From density inequalities to an energy bound: As⁷⁺

As⁷⁺ (iron-like arsenic) has 26 electrons and a fixed nucleus, with H = Σᵢ(−½∇ᵢ² − 33/rᵢ) + W (continuum, nonrelativistic, atomic units), where W sums 1/rᵢⱼ over 325 pairs. A state with density ρ has kinetic energy T ≥ K∫ρ^(5/3) with K = 2.235 (Lieb–Thirring, with Frank, Hundertmark, Jex and Nam's constant), and ⟨W⟩ ≥ D(ρ) − C∫ρ^(4/3) with C = 1.68 (Lieb–Oxford), where D is the Hartree energy. Use them to bound As⁷⁺'s lowest energy E.

Bounds are rounded outwards (lower ones down, upper ones up). Gaps and percentages come from the printed numbers.

The Hartree–Fock determinant [Ar] 3d⁸ ³F gives E ≤ −2218. It has T = 2218 against K∫ρ^(5/3) = 1618, and a repulsion 78 below its Hartree energy against the allowance C∫ρ^(4/3) = 166 (ρ spherically averaged). So Lieb–Thirring gives away 600, or 27% of T, and Lieb–Oxford 88.

Without W, Lieb–Thirring gives E ≥ −1.471 × 33² × 26^(1/3) ≥ −4746, where the exact shells give −33²(2/2 + 8/8 + 16/18) ≥ −3146. To keep W, use D(ρ) ≥ ∫Vρ − D(σ), which drops D(ρ − σ) ≥ 0. Here σ is a sum of Gaussians of charges q and radii a, with the potential V = Σq erf(r/a)/r. Then E ≥ 26μ − D(σ) + ∫min[Kρ^(5/3) − Cρ^(4/3) − (33/r − V + μ)ρ], minimized over ρ at each point. With (q, a) = (0.45, 0.0097), (2.7, 0.046), (8.5, 0.15), (14.2, 0.42) and μ = −7.3, E ≥ −3657. That is still 511 below the bare shells.

Instead, apply Lieb–Thirring only to a share ε of T, just to tame the concave term, and keep the rest exact. As f(ρ) = εKρ^(5/3) − Cρ^(4/3) ≥ −C²ρ/(4εK), that costs about εT + 26C²/(4εK) = 2218ε + 8.21/ε, which suggests ε ≈ 0.061. The full bound is best at ε = 0.058, which leaves 26 electrons in h = −0.471∇² − 33/r + V − C²/(0.232K), a shift of about 5.44. Then (q, a) = (1.3, 0.027), (6.5, 0.12), (10.6, 0.41), (7.6, 0.62) gives D(σ) ≤ 837.81 (the unrounded sum of self-energies near 25.0, 140, 109, 37.2 and cross terms near 77.5, 37.8, 18.0, 182, 88.3, 122) and, per electron, the lower bounds 1s² −450.25, 2s² −63.99, 2p⁶ −57.84, 3s² −16.06, 3p⁶ −14.08, 3d⁸ −10.69, so E ≥ −1577.64 − 837.81 ≥ −2416.

A better line under f is a tangent to its convex envelope g, taken at the local value of σ: f(ρ) ≥ g(σ) + g′(σ)(ρ − σ). For ε = 0.082, g = f above ρ = (C/(2εK))³ = 96, where the determinant has about 7.1 electrons. Now h = −0.459∇² − 33/r + V + g′(σ), with (q, a) = (0.24, 0.015), (1.3, 0.034), (7, 0.13), (17.3, 0.49). The tables give its terms at a few radii (adding V's parts as rounded), and then its filled levels beside the unscreened ones.

r | σ | V | g′(σ)
0.02 | 6950 | 11 + 39 + 60 + 40 = 150 | 68.5
0.05 | 1200 | 5 + 25 + 58 + 40 = 128 | 10.7
0.1 | 343 | 2 + 13 + 51 + 39 = 105 | −0.713
0.2 | 76 | 1.2 + 6.5 + 34.0 + 37.7 = 79.4 | −3.85
0.5 | 9.32 | 0.5 + 2.6 + 14.0 + 29.4 = 46.5 | −3.85
1 | 0.41 | 0.2 + 1.3 + 7.0 + 17.2 = 25.7 | −3.85

subshell | electrons | −33²/(1.836n²) | determinant's orbital energy | level ≥
1s | 2 | −593 | −438 | −424.63
2s | 2 | −148 | −61.4 | −61.33
2p | 6 | −148 | −55.2 | −56.33
3s | 2 | −65.9 | −12.7 | −14.44
3p | 6 | −65.9 | −10.5 | −12.65
3d | 8 | −65.9 | −6.87 | −9.40

With D(σ) ≤ 846.55 (the unrounded sum of self-energies near 1.53, 19.8, 150, 244 and cross terms near 9.47, 14.5, 9.56, 76.4, 51.7, 270) and ∫[σg′(σ) − g(σ)] ≤ 47.45, E ≥ −1489.88 − 846.55 − 47.45 ≥ −2384. Other shares, with σ refitted, give:

ε | constant shift: E ≥ | tangent: E ≥ | gain
0.02 | −2597 | −2596 | 1
0.04 | −2437 | −2429 | 8
0.2 | −2719 | −2445 | 274
0.3 | −3088 | −2518 | 570

Evaluating each step in the determinant splits the gap (uncertified):

step | constant, ε = 0.058 | tangent, ε = 0.082
Lieb–Oxford | 88.0 | 88.0
Lieb–Thirring on εT | 34.8 | 49.2
replacing f by a line | 69.3 | 24.6
D(ρ − σ) | 0.3 | 0.4
the rest (orbital relaxation, mesh and rounding) | 5.6 | 3.8

The pointwise, constant and tangent bounds miss the determinant by 65%, 8.9% and 7.5% of its energy. In the last, Lieb–Oxford causes 53% of the gap. The bound −2384 closes 82% of the bare shells' gap. Onsager's smearing, which needs no share of T, gives the best bound, E ≥ −2290. The pointwise, constant and tangent bounds took 0.6, 0.9 and 4 seconds, but the constant one started from the σ of Onsager's bound, which took 4.